Charge transfer with four strictly correlated electrons on 8 sites of a square lattice

A finite lattice model has four electrons, at most one per site. The sites are A (0,0), B (0,1), C (0,2), D (5,0), E (6,1), F (4,2), G (5,2), H (4,3):

  A         D
  B           E
  C       F G
          H

The gate-screened pair energy 200(1/r − 1/√(r² + 16)) is rounded to w = 151, 94, 55, 46, 30, 24, 15, 14, 11, 9, 8, 7, 6, 5 at squared distances r² = 1, 2, 4, 5, 8, 10, 16, 17, 20, 25, 26, 29, 36, 37. For 0 ≤ x ≤ 0.8 the mean occupations are ρ = A 0.2 + x, B 0.3, C 0.3, D 0.5, E 0.2 + x, F 1 − x, G 0.7, H 0.8 − x. A plan is a mixture of configurations (lists of occupied sites) with these means, and V(x) is the least mean repulsion of any plan.

The pair energies are
    B   C D  E  F   G   H
A 151  55 9  5 11   7   9
B     151 8  6 14   8  11
C         7  5 15   9  14
D           94 46  55  24
E              46  94  30
F                 151 151
G                      94

Lower bounds. For a potential u on the sites, let c be the least of repulsion minus summed u over the 70 configurations. Averaging over a plan gives V(x) ≥ c + Σ u_i ρ_i(x), a line of slope u_A + u_E − u_F − u_H. Each u below is optimal at the stated x, and a configuration that attains c is in brackets.
1. At x = 0, u = (0, 6, 9, 98, 102, 327, 273, 247) has c = 252 − 676 = −424 (AEFH) and Σuρ = 789.6 − 472x, so V ≥ 365.6 − 472x.
2. At x = 0.8, u = (99, 100, 4, 93, 126, 40, 93, 0) has c = 238 − 385 = −147 (ABDG) and Σuρ = 227.8 + 185x, so V ≥ 80.8 + 185x.
3. Lines 1 and 2 cross at x ≈ 0.43, where u = (0, 2, 2, 76, 117, 141, 179, 66) has c = 137 − 260 = −123 (ACEF) and Σuρ = 381.7 − 90x, so V ≥ 258.7 − 90x.
4. Lines 1 and 3 cross at x ≈ 0.28, where u = (0, 5, 6, 35, 72, 203, 183, 121) has c = 137 − 281 = −144 (ACEF) and Σuρ = 463.1 − 252x, so V ≥ 319.1 − 252x.
5. Lines 2 and 3 cross at x ≈ 0.65, where u = (94, 96, 0, 88, 123, 139, 191, 58) has c = 271 − 504 = −233 (ABEG) and Σuρ = 435.3 + 20x, so V ≥ 202.3 + 20x.
6. Lines 1 and 4 cross at x ≈ 0.21, where u = (0, 5, 6, 35, 72, 263, 243, 181) has c = 248 − 512 = −264 (ACFG) and Σuρ = 613.1 − 372x, so V ≥ 349.1 − 372x.
7. Lines 3 and 4 cross at x ≈ 0.37, where u = (0, 2, 4, 76, 111, 200, 181, 119) has c = 137 − 315 = −178 (ACEF) and Σuρ = 483.9 − 208x, so V ≥ 305.9 − 208x.
8. Lines 3 and 5 cross at x ≈ 0.51, where u = (93, 96, 0, 74, 109, 139, 177, 57) has c = 233 − 437 = −204 (ABEF) and Σuρ = 414.7 + 6x, so V ≥ 210.7 + 6x.
9. Lines 2 and 5 cross at x ≈ 0.74, where u = (95, 96, 0, 89, 122, 96, 149, 56) has c = 238 − 429 = −191 (ABDG) and Σuρ = 361.8 + 65x, so V ≥ 170.8 + 65x.
10. Lines 1 and 6 cross at x ≈ 0.17, where u = (0, 6, 7, 98, 135, 327, 306, 245) has c = 252 − 707 = −455 (AEFH) and Σuρ = 817.1 − 437x, so V ≥ 362.1 − 437x.

Upper bounds. At both ends, and wherever the highest line changes, a plan attains it:
x = 0: 0.3 BFGH + 0.2 AEFH + 0.2 CDFG + 0.2 DFGH + 0.1 CDFH costs 0.3·429 + 0.2·252 + 0.2·283 + 0.2·521 + 0.1·257 = 365.6.
Lines 1 and 10, x = 3.5/35 = 0.1: 0.3 AEFH + 0.3 CDFG + 0.2 BFGH + 0.1 BDGH + 0.1 DFGH costs 0.3·252 + 0.3·283 + 0.2·429 + 0.1·200 + 0.1·521 = 318.4.
Lines 10 and 6, x = 13/65 = 0.2: 0.3 AEFH + 0.2 BDGH + 0.2 CDFG + 0.1 AFGH + 0.1 BDFG + 0.1 CEFG costs 0.3·252 + 0.2·200 + 0.2·283 + 0.1·423 + 0.1·282 + 0.1·320 = 274.7.
Lines 6 and 4, x = 30/120 = 0.25: 0.3 AEFH + 0.25 BDGH + 0.2 CDFG + 0.1 AEFG + 0.05 ACFG + 0.05 BDFG + 0.05 CEFG costs 0.3·252 + 0.25·200 + 0.2·283 + 0.1·314 + 0.05·248 + 0.05·282 + 0.05·320 = 256.1.
Lines 4 and 7, x = 13.2/44 = 0.3: 0.3 BDGH + 0.2 AEFG + 0.2 AEFH + 0.2 CDFG + 0.1 ACEF costs 0.3·200 + 0.2·314 + 0.2·252 + 0.2·283 + 0.1·137 = 243.5.
Lines 7 and 3, x = 47.2/118 = 0.4: 0.3 AEFG + 0.3 BDGH + 0.2 ACEF + 0.1 ADGH + 0.1 CDEF costs 0.3·314 + 0.3·200 + 0.2·137 + 0.1·198 + 0.1·213 = 222.7.
Lines 3 and 8, x = 48/96 = 0.5: 0.3 BDGH + 0.2 ACEG + 0.2 ADEF + 0.2 AEFG + 0.1 ACEF costs 0.3·200 + 0.2·175 + 0.2·211 + 0.2·314 + 0.1·137 = 213.7.
Lines 8 and 5, x = 8.4/14 = 0.6: 0.3 ACEG + 0.3 ADEF + 0.2 BDGH + 0.1 ABEG + 0.1 AEFG costs 0.3·175 + 0.3·211 + 0.2·200 + 0.1·271 + 0.1·314 = 214.3.
Lines 5 and 9, x = 31.5/45 = 0.7: 0.3 ACEG + 0.3 ADEF + 0.2 ABEG + 0.1 ADGH + 0.1 BDEG costs 0.3·175 + 0.3·211 + 0.2·271 + 0.1·198 + 0.1·265 = 216.3.
Lines 9 and 2, x = 90/120 = 0.75: 0.25 ABEG + 0.25 ACEG + 0.25 ADEF + 0.1 ADEG + 0.05 ACDG + 0.05 ADEH + 0.05 BDEG costs 0.25·271 + 0.25·175 + 0.25·211 + 0.1·264 + 0.05·142 + 0.05·171 + 0.05·265 = 219.55.
x = 0.8: 0.3 ABEG + 0.2 ACEG + 0.2 ADEF + 0.2 ADEG + 0.1 ACDE costs 0.3·271 + 0.2·175 + 0.2·211 + 0.2·264 + 0.1·175 = 228.8.
Mixing neighbouring plans attains it in between, so V is exact throughout. Its greatest sag below its end-to-end chord is 74.5, and relative to that the largest gap was 79% with 2 lines, 20% with 3 or 4, 6.2% with 5, 4.3% with 6 and 3.1% with 7 to 9.

At a kink two potentials are optimal, so their difference stops a combination of counts n from fluctuating:
x | slope | in every optimal plan
0.1 | −472 → −437 | 33n(EG) − 2n(CH) = 31
0.2 | −437 → −372 | 63n(A) + 62n(BC) − n(FH) = 61, and also n(ABC) = 1
0.25 | −372 → −252 | n(FGH) = 2
0.3 | −252 → −208 | 43n(D) + 41n(E) + 2n(A) − n(BF) = 42, and also n(AD) = 1
0.4 | −208 → −90 | 6n(E) − 2n(CG) − 53n(H) − 59n(F) = −55, and also n(FH) = 1
0.5 | −90 → 6 | 96n(B) + 95n(A) − 6n(E) − 7n(H) = 89, and also n(AB) = 1
0.6 | 6 → 20 | 14n(DEG) + n(AH) = 29
0.7 | 20 → 65 | n(AD) − n(E) − 2n(H) − 42n(G) − 43n(F) = −42, and also n(FG) = 1
0.75 | 65 → 185 | n(FGH) = 1
For any bias b between −372 and −252, V(x) − bx is least at x = 0.25.